Handy–Bessis bounds for the asymmetric double well 2x⁶ − 0.25x⁵ − 6x³ − 10x²

A particle on the whole line has H = ½p² + V, with V = 2x⁶ − 0.25x⁵ − 6x³ − 10x² and ħ = m = 1. V has a local minimum of −22.4 at x ≈ 1.42; a local minimum of −2.72 at x ≈ −0.801; a local maximum of 0 at x = 0. Bound the lowest level, E₀.

Bounds, including derived ones, are rounded outwards (lower ones down, upper ones up). Widths come from the printed numbers.

The lowest state has no node, so μₜ = ∫xᵗψ dx are the moments of a positive measure. For a test function h, (H − E)h = R with
  R = −0.5h″ + (2x⁶ − 0.25x⁵ − 6x³ − 10x² − E)h.
At E = E₀, ∫Rψ dx = 0. Taking h = xᵗ gives
  2μₜ₊₆ − 0.25μₜ₊₅ − 6μₜ₊₃ − 10μₜ₊₂ − Eμₜ − 0.5t(t − 1)μₜ₋₂ = 0
With μ₀ = 1, in terms of E, μ₁, μ₂, μ₃, μ₄ and μ₅,
  μ₆ = 0.5E + 5μ₂ + 3μ₃ + 0.125μ₅
  μ₇ = (4E + 32Eμ₁ + 40μ₂ + 344μ₃ + 192μ₄ + μ₅)/64
  μ₈ = (256 + 4E + 32Eμ₁ + 40μ₂ + 256Eμ₂ + 344μ₃ + 2752μ₄ + 1537μ₅)/512
  μ₉ = (256 + 6148E + 6144μ₁ + 32Eμ₁ + 61480μ₂ + 256Eμ₂ + 37208μ₃ + 2048Eμ₃ + 2752μ₄ + 23553μ₅)/4096

Their Hankel matrix must be positive. For instance,
  μ₄μ₆ − μ₅² = 0.5Eμ₄ + 5μ₂μ₄ + 3μ₃μ₄ + 0.125μ₄μ₅ − μ₅² ≥ 0
Where that fails, some h has R > 0, which the integral above forbids at E₀. At E = −20,
  h = x⁴ − 6x³ + 12.6x² − 10.9x + 3.53
  h″ = 12x² − 36x + 25.2
  R = 2x¹⁰ − 12.25x⁹ + 26.7x⁸ − 30.95x⁷ + 35.785x⁶ − 16.4825x⁵ − 40.6x⁴ − 32.18x³ + 210.7x² − 200x + 58
R is positive, with minimum 0.032 at x ≈ 1.40. As h > 0 too, the local energy E + R/h exceeds E, and E₀ > −20 (Barta).
At E = −14.4,
  h = x⁸ − 7x⁷ + 18.4x⁶ − 23x⁵ + 17x⁴ − 14.2x³ + 13.4x² − 7.7x + 1.885
  h″ = 56x⁶ − 294x⁵ + 552x⁴ − 460x³ + 204x² − 85.2x + 26.8
  R = 2x¹⁴ − 14.25x¹³ + 38.55x¹² − 56.6x¹¹ + 71.75x¹⁰ − 73.05x⁹ − 1.25x⁸ + 8.45x⁷ + 157.855x⁶ − 123.07125x⁵ − 119x⁴ + 91.21x³ + 72.11x² − 68.28x + 13.744
R is positive, with minimum 0.025 at x ≈ 1.63. Here h changes sign at x ≈ 0.775 and 1.84. Kept only where h < 0, so that hR < 0, the test function is a trial state of energy below E, so E₀ < −14.4.
The table has the best bounds found as more moments are used, each with an exactly checked h. Diagonalization guides the search for E. The interval's width is relative to the first excitation energy, E₁ − E₀ ≈ 10.3.

moments up to | matrix size | E₀ | width | seconds
x⁶ | 4 | ≥ −22.5 | — | 0.01
x⁸ | 5 | ≥ −22.5 | — | 0.02
x¹⁰ | 6 | ≥ −19.1 | — | 0.02
x¹² | 7 | [−18.3, 0.3] | 1.8 | 0.04
x¹⁴ | 8 | [−17.9, −15.0] | 0.28 | 0.04
x¹⁶ | 9 | [−17.0, −15.0] | 0.19 | 0.04
x²⁰ | 11 | [−16.68, −16.22] | 0.045 | 0.05
x²⁴ | 13 | [−16.416, −16.30] | 0.011 | 0.08
x²⁸ | 15 | [−16.389, −16.362] | 0.0026 | 0.1
x³² | 17 | [−16.3795, −16.3742] | 5.1×10⁻⁴ | 0.2
x⁴⁰ | 21 | [−16.37602, −16.37581] | 2.0×10⁻⁵ | 0.3

Any positive factor may multiply both the measure and the test function, which changes the recursion. With moments up to x²⁰, and factors scaled to the diagonalized state's size:

factor | E₀ | width
exp(−0.06x²) | [−16.67, −16.22] | 0.044
exp(−0.14x²) | [−16.64, −16.21] | 0.042
exp(−0.3x²) | [−16.58, −16.17] | 0.040
exp(−0.014x⁴) | [−16.64, −16.24] | 0.039
exp(−0.03x⁴) | [−16.59, −16.25] | 0.033
exp(−0.1x⁴) | [−16.44, −16.27] | 0.017

With the factor exp(−0.1x⁴),
  R = −0.5h″ + 0.4x³h′ + (1.92x⁶ − 0.25x⁵ − 6x³ − 9.4x² − E)h
  1.92μₜ₊₆ − 0.25μₜ₊₅ − 6μₜ₊₃ + 0.2(2t − 47)μₜ₊₂ − Eμₜ − 0.5t(t − 1)μₜ₋₂ = 0
At E = −17.5,
  h = x⁶ − 6x⁵ + 14x⁴ − 16.7x³ + 11.6x² − 4.8x + 1.02
  h′ = 6x⁵ − 30x⁴ + 56x³ − 50.1x² + 23.2x − 4.8
  h″ = 30x⁴ − 120x³ + 168x² − 100.2x + 23.2
  R = 1.92x¹² − 11.77x¹¹ + 28.38x¹⁰ − 41.564x⁹ + 55.447x⁸ − 51.716x⁷ + 11.6584x⁶ − 37.915x⁵ + 159.04x⁴ − 195.17x³ + 109.412x² − 33.9x + 6.25
R is positive, with minimum 0.0093 at x ≈ 0.877. Also h > 0, so E₀ > −17.5.
At E = −15,
  h = x⁸ − 8x⁷ + 25x⁶ − 39x⁵ + 33.8x⁴ − 20x³ + 11.3x² − 5.73x + 1.49
  h′ = 8x⁷ − 56x⁶ + 150x⁵ − 195x⁴ + 135.2x³ − 60x² + 22.6x − 5.73
  h″ = 56x⁶ − 336x⁵ + 750x⁴ − 780x³ + 405.6x² − 120x + 22.6
  R = 1.92x¹⁴ − 15.61x¹³ + 50x¹² − 87.13x¹¹ + 116.446x¹⁰ − 144.05x⁹ + 100.696x⁸ − 48.0266x⁷ + 207.6533x⁶ − 321.1725x⁵ + 69.2x⁴ + 132.63x³ − 47.306x² − 25.95x + 11.05
R is positive, with minimum 0.0099 at x ≈ 1.18. Here h changes sign at x ≈ 0.812 and 1.97, so E₀ < −15.

moments up to | E₀ with this factor | width | seconds
x⁶ | ≥ −21.9 | — | 0.01
x⁸ | [−20.7, 0.4] | 2.0 | 0.02
x¹⁰ | [−19.2, −10.8] | 0.82 | 0.03
x¹² | [−17.2, −12.2] | 0.49 | 0.03
x¹⁴ | [−17.2, −15.4] | 0.17 | 0.04
x¹⁶ | [−16.87, −16.13] | 0.072 | 0.04
x²⁰ | [−16.44, −16.27] | 0.017 | 0.06
x²⁴ | [−16.389, −16.360] | 0.0028 | 0.08
x²⁸ | [−16.3790, −16.3745] | 4.4×10⁻⁴ | 0.1
x³² | [−16.37607, −16.3753] | 7.5×10⁻⁵ | 0.2
x⁴⁰ | [−16.375909, −16.375894] | 1.5×10⁻⁶ | 0.3

E₀ is concave in the coefficient of x³ in V, with slope ⟨x³⟩. The same method gives E₀ ≥ −16.89492 at −6.2 and E₀ ≥ −15.866217 at −5.8. The chords to E₀ ≤ −16.375894 at −6 put ⟨x³⟩ in [2.548, 2.596], and diagonalization gives 2.572.

Let E* be the lowest level for V = 2x⁶ − 0.25x⁵ − 6x³ − 5x². With test functions exp(−0.1x⁴) h,
  R = −0.5h″ + 0.4x³h′ + (1.92x⁶ − 0.25x⁵ − 6x³ − 4.4x² − E)h
  1.92μₜ₊₆ − 0.25μₜ₊₅ − 6μₜ₊₃ + 0.4(t − 11)μₜ₊₂ − Eμₜ − 0.5t(t − 1)μₜ₋₂ = 0
  μ₆ = (100E + 440μ₂ + 600μ₃ + 25μ₅)/192
  μ₇ = (2500E + 19200Eμ₁ + 11000μ₂ + 91800μ₃ + 115200μ₄ + 625μ₅)/36864
At E = −11,
  h = x⁴ − 7x³ + 15x² − 9x + 2.6
  h′ = 4x³ − 21x² + 30x − 9
  h″ = 12x² − 42x + 30
  R = 1.92x¹⁰ − 13.69x⁹ + 30.55x⁸ − 27.03x⁷ + 46.442x⁶ − 68.25x⁵ + 11x⁴ − 56.6x³ + 147.56x² − 78x + 13.6
R is positive, with minimum 0.24 at x ≈ 1.32. Also h > 0, so E* > −11.
At E = −2,
  h = x⁴ − 2x² − 2x + 1
  h′ = 4x³ − 4x − 2
  h″ = 12x² − 4
  R = 1.92x¹⁰ − 0.25x⁹ − 3.84x⁸ − 9.34x⁷ − 0.38x⁶ + 11.75x⁵ + 21.2x⁴ + 2x³ − 14.4x² − 4x + 4
R is positive, with minimum 0.12 at x ≈ 0.562. Here h changes sign at x ≈ 0.372 and 1.68, so E* < −2.
Moments up to x⁴⁰ put E* in [−7.9930848, −7.9930766], and E* − E₀ in [8.3828092, 8.3828324].